Hydrogen in a hard sphere with a magnetic field

In atomic units and without spin, H = ½(p + A)² − 1/r, with A = 0.1(−y, x, 0), in the continuum ball r < 4, with ψ = 0 at its wall. Enclose E, the lowest level with L_z = −1 and even parity in z. Levels are counted within that sector.

Bounds are rounded outwards (lower ones and floors down, upper ones up). Gaps come from the printed numbers.

Split off U = 0.005(x² + y²), which is at least 0 in the ball. The rest, including 0.1L_z, separates, and local energies bound its first levels:
level | orbital | at least
1 | 2p | 0.0435
2 | 4f | 1.0430
3 | 3p | 1.1615

Try f = r(4 − r)Y(1, −1), where Y(ℓ, m) are normalized spherical harmonics with Condon–Shortley signs.
  (x² + y²)Y(1, −1) = r²[(4/5)Y(1, −1) − (2√14/35)Y(3, −1)], and ⟨r²⟩ = 20/3.
With ⟨½p²⟩ = 21/32 and ⟨1/r⟩ = 7/16, E ≤ 0.65625 − 0.4375 − 0.1 + 2/75 ≤ 0.1455, and the variance is 0.1794. Temple's bound E ≥ ⟨H⟩ − variance/(ρ − ⟨H⟩) needs a floor ρ under level 2 but above ⟨H⟩, and 1.0430 is one.

With ρ = 1.0430 as the floor for level 2, the single function f gives about 0.14542 − 0.1794/0.8976, so E ≥ −0.06. Two orthogonal functions, each normalized, do better:
function | row of H | row of H² | coefficient
r(4 − r)Y(1, −1) | 0.14542, 0.32707 | 0.200598, 0.908555 | 5
r(4 − r)(r − 5/2)Y(1, −1) | 0.32707, 1.40656 | 0.908555, 4.319362 | −1
That mixture has ⟨H⟩ ≈ 1.77136/26 ≈ 0.06813, ⟨H²⟩ ≈ 0.248762/26 ≈ 0.009568 and variance 0.00493, so 0.0630 ≤ E ≤ 0.0682.

Lehmann's lower bound is Temple's for the best mixture. Here it and Ritz's upper bound use polynomials in r, x, y and z that vanish at the wall, and Δ ≈ 0.999 is the distance to level 2.
degree | functions | Lehmann from 1.0430 | Ritz | gap/Δ | seconds, given the matrices
2 | 1 | −0.06 | 0.15 | 0.21 | 0.004
3 | 2 | 0.0631 | 0.0657 | 0.0026 | 0.004
4 | 4 | 0.064098 | 0.064139 | 4.1e-5 | 0.003
5 | 6 | 0.0641182 | 0.0641245 | 6.3e-6 | 0.003
6 | 9 | 0.064123685 | 0.064123756 | 7.1e-8 | 0.004

The best function has ⟨x² + y²⟩ ≈ 4.09 (f has 5.33), and its largest weights are 0.999961 on Y(1, −1) and 3.9e-5 on Y(3, −1) (uncertified).

Scaling the applied field:
factor | steps in s | level 2's floor before | after | lower | upper
0.1 | 0 | 1.1330 | 1.1330 | 0.133734 | 0.133735
0.3 | 0 | 1.1130 | 1.1130 | 0.115393 | 0.115394
0.7 | 0 | 1.0730 | 1.0730 | 0.083658 | 0.083659
1 | 0 | 1.0430 | 1.0430 | 0.064123 | 0.064124
1.3 | 0 | 1.0130 | 1.0130 | 0.048154 | 0.048155